A spin-1 Coulomb problem with Rashba coupling, in a Zeeman field

In effective atomic units, H = ½p² + 2(S_xp_y − S_yp_x) − 0.1S_z − 1/r, with spin-1 matrices S. Enclose E, the lowest level with J_z = L_z + S_z = 2, in the 2D continuum.

Bounds, including intermediate ones, are rounded outwards (lower ones down, upper ones up), and each ε up to which W ≥ 0 is proved is rounded down. Gaps and percentages come from the printed numbers.

Without the attraction, H₀ has the lowest band ½p² − √((2p_y)² + (2p_x)² + 0.1²). At its minimum the spin makes an angle with the field whose cosine is 0.025, and the energy is E₀ = −2²/2 − 0.1²/8 = −2.00125.

Absorbing the coupling into a matrix gauge field costs at most (4 + 4)/2, so the diamagnetic inequality gives E ≥ −2 − 4 − 0.1 = −6.1. Giving 0.125p² to the attraction puts its lowest level in this sector, n = 3/2, at −(2/9)/0.25. Then the band of H₀ − 0.125p² starts at −2²/1.5 − 0.75·0.1²/8 ≥ −2.6677. Together, E ≥ −3.5566. From above, the trial function r e^(−λr) with n, m, spin = 3/2, 1, +1 has ⟨H⟩ = 0.5λ² − (2/3)λ − 0.1, and λ = 0.67 gives E ≤ −0.3222.

To prove E ≥ ε, show that H − ε has no negative eigenvalue. For a share t of the kinetic energy, write H − ε = [t(p² + λ²)/2 − 1/r] + W. The bracket is diagonal in the Sturmians, which are Coulomb functions with the common exponent λ and ⟨1/r⟩ = 1. Its entries are tλn − 1, with n = radial nodes + |m| + ½, so only the first few are negative. If W ≥ 0, then W ≥ WP(PWP)⁻¹PW for any projector P (Aronszajn), and with P on a few Sturmians that leaves a finite matrix. For one function φ, with w = ⟨s, Wφ⟩ on each Sturmian s, the determinant changes sign, so that one negative eigenvalue is lifted, if ⟨φ, Wφ⟩ + Σw²/(tλn − 1) < 0. Sturmians left out of a table have w = 0.

Take t = 0.194, λ = 2.5 and ε = −3.09. Then the band of H₀ − 0.097p² starts at −2²/1.612 − 0.806·0.1²/8 ≥ −2.48240. That is at least ε + tλ²/2 = −2.48375, so W ≥ 0. For the single Sturmian φ with n, m, spin = 3/2, 1, +1,
  Wφ = [3.0225/r − 0.035 + 2(S_xp_y − S_yp_x) − 0.1S_z]φ.
The table has each operator's element between s and φ at λ = 1. By scaling, w is their sum with the weights −0.035/2.5 = −0.014, 2 and −0.1/2.5 = −0.04, plus 3.0225 for s = φ.
s (n, m, spin) | overlap | S_xp_y − S_yp_x | S_z | w | tλn − 1 | w²/(tλn − 1)
3/2, 1, +1 | 3/2 | 0 | 3/2 | 2.942 | −0.2725 | −31.76
5/2, 1, +1 | −√3/2 | 0 | −√3/2 | 0.04677 | 0.2125 | 0.010
5/2, 2, 0 | 0 | √6/2 | 0 | 2.449 | 0.2125 | 28.22
The last column and ⟨φ, Wφ⟩ = 2.942 add up to −0.59 < 0. That lifts the bracket's only negative entry, so E ≥ −3.09.

Now P takes all Sturmians with n ≤ N. The upper bound is Rayleigh–Ritz's in the same shells, with its own λ, and both are checked in interval arithmetic.
N | functions | λ | t | lower | upper | gap/binding | seconds, given λ
3/2 | 1 | 2.5 | 0.194 | −3.09 | −0.3 | 3.6 | 0.01
5/2 | 3 | 2.4 | 0.175 | −2.96 | −1.6 | 1.8 | 0.01
7/2 | 6 | 2.4 | 0.16 | −2.845 | −2.64 | 0.26 | 0.009
11/2 | 12 | 2.4 | 0.15 | −2.790 | −2.758 | 0.041 | 0.009
15/2 | 18 | 2.4 | 0.148 | −2.7791 | −2.7746 | 0.0058 | 0.01
21/2 | 27 | 2.4 | 0.148 | −2.777302 | −2.77708 | 2.9e-4 | 0.01
29/2 | 39 | 2.4 | 0.148 | −2.7772202 | −2.7772171 | 4.0e-6 | 0.01
41/2 | 57 | 2.4 | 0.14 | −2.7772190508 | −2.7772190455 | 6.8e-9 | 0.01
The binding energy obeys 0.7759690455 ≤ E₀ − E ≤ 0.7759690508, and relative gaps use its lower end. The earlier lower bounds fall short of the best upper one by 428% (diamagnetic inequality), 100% (shared kinetic energy) and 40% (one-function projection).

Perturbation theory from −2/9 adds −0.1 at first order, and −4 (|m| = 2) at second order. Its total, −4.32, is below the best lower bound by 199% of the binding energy.

At N = 21/2 and λ = 2.4, a small t leaves more Sturmians with tλn < 1, and a large t makes W ≥ 0 fail sooner:
t | 1/(tλ) | W ≥ 0 is proved up to ε = | lower
0.01 | 41.7 | −2.0503 | none found
0.04 | 10.4 | −2.1998 | −2.800
0.08 | 5.21 | −2.4055 | −2.77792
0.148 | 2.82 | −2.7748 | −2.777302
0.29 | 1.44 | −3.6530 | −3.654

The best Ritz function's moments (uncertified), with the first trial's in brackets, are ⟨1/r⟩ ≈ 0.987 (0.447), ⟨r⟩ ≈ 1.25 (2.99), ⟨S_xp_y − S_yp_x⟩ ≈ −2.27 (0) and ⟨S_z⟩ ≈ 0.104 (1.00). The weights of abs(m) = 1, 2 and 3 are 0.3084, 0.4872 and 0.2044.

Varying the Zeeman field:
Zeeman field | E₀ | binding at least | at most
0 | −2 | 0.76799 | 0.76800
0.05 | −2.000 | 0.77199 | 0.77200
0.1 | −2.00125 | 0.77596 | 0.77597
0.2 | −2.005 | 0.78380 | 0.78381
0.4 | −2.02 | 0.79901 | 0.79902

The sector's lowest level of H + gS_z is concave in g, and its slope is the mean ⟨S_z⟩. So the chords between lower bounds at ±g and E ≤ −2.7772190455 enclose that mean.
g | lower at g | lower at −g | mean ≥ | ≤
0.03 | −2.7742038318 | −2.7804467007 | 0.1005 | 0.1076
0.003 | −2.7769079656 | −2.7775322604 | 0.10369 | 0.10441
0.0003 | −2.7771878467 | −2.7772502762 | 0.10399 | 0.10411